Weighted clusters for the spin-1/2 ring-exchange model on a modulated triangular lattice, J = (0.5, 1, 0.3, 0.3), K = 1

Spins 1/2 sit on an infinite triangular lattice with a periodic pattern of couplings. Its 2D cell has four sites (A1 to A4), and A3(1,1) is A3 shifted by (1,1) cells. Each cell's twelve bonds form four symmetry classes:
class 1, J₁ = 0.5: A1–A4, A2–A3(1,1) (making dimers)
class 2, J₂ = 1: A1–A2, A1–A2(−1,0), A3–A4, A3–A4(−1,0) (making chains)
class 3, J₃ = 0.3: A1–A4(−1,0), A2–A3(0,1) (making dimers)
class 4, J₄ = 0.3: A1–A3, A1–A3(0,1), A2–A4, A2–A4(0,1) (making chains)
H = Σ J Sᵢ·Sⱼ + K Σ R counts each bond once, with K = 1 and ħ = 1. Each cell has a term R on the rings A1–A2(−1,0)–A3(0,1)–A2, A1–A2–A1(1,0)–A4, A1–A4(−1,0)–A3–A4 and A2–A3(0,1)–A4(0,1)–A3(1,1). It is the cyclic permutation of the four spins plus its inverse. Bound the ground-state energy per site, e.

Bounds are rounded outwards (lower ones down, upper ones up). Unless stated otherwise, gaps and percentages come from the printed numbers.

Let c₁, c₂, c₃, c₄ be the means of ⟨S·S⟩ over each class and r that of ⟨R⟩ over the rings. Then e = 0.25 c₁ + c₂ + 0.15 c₃ + 0.3 c₄ + r. One bond has S·S = −3/4, 1/4 at total spin 0, 1, with levels −0.375, 0.125 in class 1; −0.75, 0.25 in class 2; −0.225, 0.075 in classes 3 and 4. R lies between −2 and 2. Term by term, e ≥ −(1/2) × 0.375 − 0.75 − (3/2) × 0.225 − 2 = −3.2750.

Any state bounds e from above. These repeat a unit along the given cell vectors, perhaps with commuting or disjoint gates on top, so that interval arithmetic can evaluate them on the infinite lattice.
optimized unit | repeated by | e ≤
eight unentangled spins | (2,0) (0,1) | −0.5755
one 16-site cluster | (4,0) (0,1) | −1.0901
one 16-site cluster joined by three 4-site gates | (4,0) (0,1) | −1.1881

For Anderson's cluster bound, spread one cell's total couplings, 1 for c₁, 4 for c₂, 0.6 for c₃, 1.2 for c₄ and 4 for r, over the matching terms in a cluster, to make an operator W. Averaged over its symmetry copies, ⟨W⟩ = 4e in the ground state, so e ≥ λ/4 for its lowest eigenvalue λ. The weights can be tuned, and other terms added with weights that cancel over equivalent places, since neither changes that average. These are five of 46 clusters tried with tuned weights, each the best trade-off of bound and simplicity in its size range, except IV, picked as a weaker contrast:
I, a class-1 bond with four of its eight neighbours: A1, A4, A2, A3, A1(1,0), A4(−1,0)
II, A1 with its six neighbours and one further site: A1, A3, A4(−1,0), A4, A2, A2(−1,0), A3(0,1), A1(−1,0)
III, A1 with its six neighbours and four further sites: A1, A3, A4(−1,0), A4, A2, A2(−1,0), A3(0,1), A1(−1,0), A2(−1,−1), A3(−1,0), A1(1,0)
IV, a class-1 bond with its eight neighbours and two further sites: A1, A4, A2, A3, A1(1,0), A4(−1,0), A2(0,−1), A3(0,1), A2(−1,0), A3(1,0), A1(0,−1), A4(0,1)
V, A1 with its six neighbours and six further sites: A1, A3, A4(−1,0), A4, A2, A2(−1,0), A3(0,1), A1(−1,0), A2(−1,−1), A3(−1,0), A1(1,0), A2(0,−1), A3(1,0)

The table has certified lower bounds on e, with the number of free weights in brackets. The gap is from a row's best bound to the best trial state's energy, relative to 1.4381, that state's depth below the infinite-temperature energy 0.25.
cluster | sites | bonds by class | equal weights | tuned weights | added pair terms | added four-site terms | gap | seconds
I | 6 | 1+4+2+2 | −2.2667 | −2.2664 (1) | none free | none free | 75% | <0.1
II | 8 | 3+5+2+4 | −1.9775 | −1.7864 (12) | −1.7601 (17) | −1.7080 (50) | 36% | 0.1
III | 11 | 4+7+4+6 | −1.6982 | −1.6115 (21) | −1.5993 (39) | not run | 29% | 0.7
IV | 12 | 3+8+4+8 | −1.8645 | −1.7319 (9) | −1.7121 (18) | not run | 36% | 0.5
V | 13 | 5+8+5+8 | −1.6146 | −1.5335 (27) | −1.5201 (59) | not run | 23% | 5
On V, tuned weights close 19% of the gap from −1.6146 and added pair terms 3.1%. The 11 sites of III beat the 12 of IV by 0.1128.

Number the sites of IV from 1 to 12. Each row's terms share its weight evenly.
for | terms | equal weight | mean in a ground state of that W | tuned weight
c₁ | 1–2 | 1/3 | −0.023 | 0.9
c₁ | 7–10, 8–9 | 2/3 | −0.312 | 0.1
c₂ | 1–3, 2–4 | 1 | −0.128 | 1.52
c₂ | 1–9, 2–10 | 1 | −0.255 | 3.12
c₂ | 3–5, 4–6 | 1 | −0.379 | −0.9
c₂ | 7–11, 8–12 | 1 | −0.276 | 0.26
c₃ | 1–6, 2–5 | 0.3 | −0.039 | 0.75
c₃ | 3–8, 4–7 | 0.3 | −0.108 | −0.15
c₄ | 1–4, 2–3 | 0.3 | −0.081 | −0.57
c₄ | 1–8, 2–7 | 0.3 | 0.089 | 1.67
c₄ | 3–12, 4–11 | 0.3 | −0.113 | −0.47
c₄ | 5–10, 6–9 | 0.3 | −0.006 | 0.57
r | 1–3–5–2, 1–6–4–2 | 2 | −1.409 | 2.33
r | 1–9–8–3, 7–4–2–10 | 2 | −1.654 | 1.67
Equal weights let c₂ be −0.379 on 3–5 but −0.128 on the equivalent 1–3. Tuning gives these two terms the weights −0.45 and 0.76, and both means become −0.233 in a mixture of the tuned W's lowest states. For total Sᶻ = 0, 1, 2, 3, 4, W's lowest levels are −6.9276, −6.9276, −6.8749, −6.8318, −6.1194, and no other sector goes below the least of them. With these rounded weights, interval Cholesky factorization proves W ≥ −6.9277, so e ≥ −1.7320. The table's −1.7319 comes from a separate certificate, with the weights tuned to seven decimals.

That optimum still tells apart operators that the lattice makes equivalent. Added terms equalize the sets (a), (b) and (c) in turn, each the best of up to four tried, using three of the nine further free weights.
set | added terms | mean just before its turn | weight
(a) | S·S on 1–7, 2–8 | −0.033 | −0.3
(a) | S·S on 5–7, 6–8 | 0.070 | 0.3
(b) | S·S on 3–4 | −0.081 | −0.18
(b) | S·S on 5–12, 6–11 | 0.024 | 0.18
(c) | S·S on 1–11, 2–12 | 0.013 | 0.42
(c) | S·S on 3–7, 4–8 | −0.047 | −0.42
The 14 earlier weights are now 0.85, 0.15, 1.5, 3.01, −0.83, 0.32, 0.78, −0.18, −0.09, 1.46, −0.36, 0.19, 2.35, 1.65. With this rounding, W ≥ −6.8862, so e ≥ −1.7216, a gain of 0.0104. With unrounded weights, the three steps bring 44%, 23% and 33% of the gain. The table's −1.7121 comes from a separate certificate, with all 18 free weights tuned to seven decimals.

The best lower bound is the table's entry for V with added pair terms, whose certificate isn't printed. So −1.5201 ≤ e ≤ −1.1881, which is 0.6126 to 0.9446 below the unentangled state's −0.5755. Diagonalizing 16 sites with periods (2,0) (0,2) gives an uncertified −1.5025.
uncertified mean | optimum of cluster V | best trial state | difference × coefficient in e
c₁ | −0.0529 | 0.0606 | 0.0284
c₂ | −0.2430 | −0.3076 | −0.0646
c₃ | −0.0379 | 0.0736 | 0.0167
c₄ | −0.0603 | −0.1308 | −0.0212
r | −1.2401 | −0.8675 | 0.3726
The last column adds up to 0.3319, which differs from cluster V's gap of 0.3320 owing to rounding.

Retuning cluster V, without added terms, at other values of K gives these bounds, beside some of its uncertified means:
K | e ≥ | r
0.25 | −0.6679 | −0.99
0.5 | −0.9339 | −1.13
0.75 | −1.2271 | −1.20
1.25 | −1.8469 | −1.26
1.5 | −2.1636 | −1.27
2 | −2.8029 | −1.28
Used as a trial state at another K, the original ground state has energy e + (r)(K − 1), which can't be below that row's bound. Since e ≤ −1.1881, K = 2 gives r ≥ (−2.8029 + 1.1881)/1 ≥ −1.615 and K = 0.25 gives r ≤ (−0.6679 + 1.1881)/(−0.75) ≤ −0.693.